Weighted Anderson clusters for the spin-½ Heisenberg comb with two-spin teeth

Each cell n ∈ ℤ has spins aₙ, bₙ and cₙ of length ½ (ħ = 1), and

H = Σₙ [aₙ·aₙ₊₁ + 1.5 aₙ·bₙ + 0.25 bₙ·cₙ].

Bound the ground-state energy per cell, e, by sharing each coupling among its copies in a finite cluster, equally and then optimally.

Gaps and percentage ranges come from the printed, rounded bounds, and the ranges are rounded outwards (lower ends down, upper ends up).

If the translates of K add up to H, then e is at least K's lowest level. All bounds are verified and rounded outwards. On the consecutive sites a₁, b₁, c₁, a₂ (written a₁…a₂), equal shares give

K = a₁·a₂ + (3/2) a₁·b₁ + (1/4) b₁·c₁.

For total spin 0, with a₁ + b₁ of length 0 or 1, the matrix is [[−9/8, 5√3/16], [5√3/16, −1/4]]. The sectors of K begin at −(11 + 2√31)/16 ≈ −1.3835 for total spin 0 (2 multiplets), −1.262 for 1 (3) and 0.6875 for 2 (1). So e ≥ −1.384.

On a₁…a₃, equal shares give

K = (1/2) (a₁·a₂ + a₂·a₃) + (3/4) (a₁·b₁ + a₂·b₂) + (1/8) (b₁·c₁ + b₂·c₂).

The sectors of K begin at −1.296 for total spin ½ (14 multiplets), −1.237 for 3/2 (14), −0.562 for 5/2 (6) and 0.6875 for 7/2 (1). So e ≥ −1.296.

The lowest multiplet has ⟨a₁·a₂⟩ = −0.16 and ⟨a₂·a₃⟩ = −0.42; ⟨a₁·b₁⟩ = −0.71 and ⟨a₂·b₂⟩ = −0.54; ⟨b₁·c₁⟩ = −0.09 and ⟨b₂·c₂⟩ = −0.43. To first order, moving part of a positive coupling to a copy with a higher mean raises the level. Optimizing and rounding gives

K = 0.6 a₁·a₂ + 0.4 a₂·a₃ + 0.5 a₁·b₁ + a₂·b₂ + 0.2 b₁·c₁ + 0.05 b₂·c₂.

The sectors of K begin at −1.2533 for total spin ½, −1.239 for 3/2, −0.735 for 5/2 and 0.6875 for 7/2. So e ≥ −1.254. This cluster's −1.253 in the table below uses the shares before rounding.

Matrix-product states of bond dimension χ give e ≤ −1.168 (χ = 2), −1.209 (χ = 4), −1.2111 (χ = 8), −1.2127 (χ = 16) and −1.2129 (χ = 32 to 48). For 13 of the 28 clusters tried, picked by their results, the table has the lower bound with equal shares, that level's total spin, and the bound with optimized shares. A gap is the distance to −1.2129 as a fraction of |e| ≈ 1.2129.

cluster | spins | states | equal shares | total spin | gap | optimized | gap | time
a₁…a₂ | 4 | 16 | −1.384 | 0 | 14% | −1.384 | 14% | 0.01 s
a₁…b₂ | 5 | 32 | −1.316 | ½ | 8.5% | −1.3125 | 8.2% | 0.01 s
a₁…c₂ | 6 | 64 | −1.3125 | 0 | 8.2% | −1.3125 | 8.2% | 0.01 s
a₁…a₃ | 7 | 128 | −1.296 | ½ | 6.9% | −1.253 | 3.3% | 0.02 s
a₁…b₃ | 8 | 256 | −1.270 | 0 | 4.7% | −1.238 | 2.1% | 0.04 s
a₁…c₃ | 9 | 512 | −1.257 | ½ | 3.6% | −1.236 | 1.9% | 0.05 s
a₁…a₄ | 10 | 1024 | −1.270 | 0 | 4.7% | −1.231 | 1.5% | 0.2 s
a₁…b₄ | 11 | 2048 | −1.249 | ½ | 3.0% | −1.226 | 1.1% | 0.3 s
b₁…c₄ | 11 | 2048 | −1.295 | ½ | 6.8% | −1.236 | 1.9% | 0.3 s
c₁…a₅ | 11 | 2048 | −1.270 | ½ | 4.7% | −1.231 | 1.5% | 0.3 s
a₁…c₄ | 12 | 4096 | −1.243 | 0 | 2.5% | −1.225 | 1.0% | 0.6 s
a₁…a₅ | 13 | 8192 | −1.255 | ½ | 3.5% | −1.2222 | 0.77% | 0.9 s
a₁…b₅ | 14 | 16384 | −1.241 | 0 | 2.3% | −1.2199 | 0.58% | 4 s

So −1.2199 ≤ e ≤ −1.2129. The lower bound comes from the row a₁…b₅, by a separate certificate that is not printed. Optimized, a₁…b₃ already beats the −1.241 of 14 spins with equal shares. The cluster b₁…c₄, which cuts a₁·a₂, a₁·b₁ on the left and a₄·a₅ on the right, leaves an optimized gap of 0.0231, which is 1.8 times the 0.0131 of a₁…b₄, which cuts a₀·a₁ on the left and a₄·a₅, b₄·c₄ on the right. On a₁…b₄ optimizing gains 0.023. With the rest kept equal, reweighting aₙ·aₙ₊₁ alone recovers 0.9% of the unrounded gain; aₙ·bₙ alone, 57%; bₙ·cₙ alone, 5% (separate gains need not add up).

On a₁…b₅, the rounded shares below, listed from left to right, prove e ≥ −1.2200. This cluster's −1.2199 in the table above uses the shares before rounding. At the optimum, some state of the lowest level gives all copies of a term one mean. The means are uncertified.

term | copies' means at equal shares | new shares | common mean at the optimum | trial state
aₙ·aₙ₊₁ | −0.23, −0.21, −0.22, −0.20 | 0.13, 0.37, 0.37, 0.13 | −0.180 | −0.162
aₙ·bₙ | −0.67, −0.62, −0.62, −0.63, −0.70 | 0.04, 0.36, 0.71, 0.36, 0.03 | −0.664 | −0.676
bₙ·cₙ | −0.18, −0.23, −0.23, −0.20 | 0, 0.05, 0.15, 0.05 | −0.173 | −0.144

The classical energy is −0.6875, so fluctuations deepen it by 76.4 to 77.5%. Linear spin-wave theory gives −1.0849, above [−1.2199, −1.2129].

With coupling J on bₙ·cₙ, the cluster a₁…a₃ has these rounded best shares. The upper bounds use χ ≤ 16.

J | equal-share bound | shares of aₙ·aₙ₊₁ | aₙ·bₙ | bₙ·cₙ | e ≥ | e ≤
0.125 | −1.266 | 0.6, 0.4 | 0.3, 1.2 | 0.1, 0.025 | −1.228 | −1.200
0.375 | −1.331 | 0.7, 0.3 | 0.6, 0.9 | 0.2, 0.175 | −1.288 | −1.235
0.5 | −1.372 | 0.7, 0.3 | 0.6, 0.9 | 0.3, 0.2 | −1.329 | −1.269
0.75 | −1.470 | 0.65, 0.35 | 0.65, 0.85 | 0.45, 0.3 | −1.433 | −1.366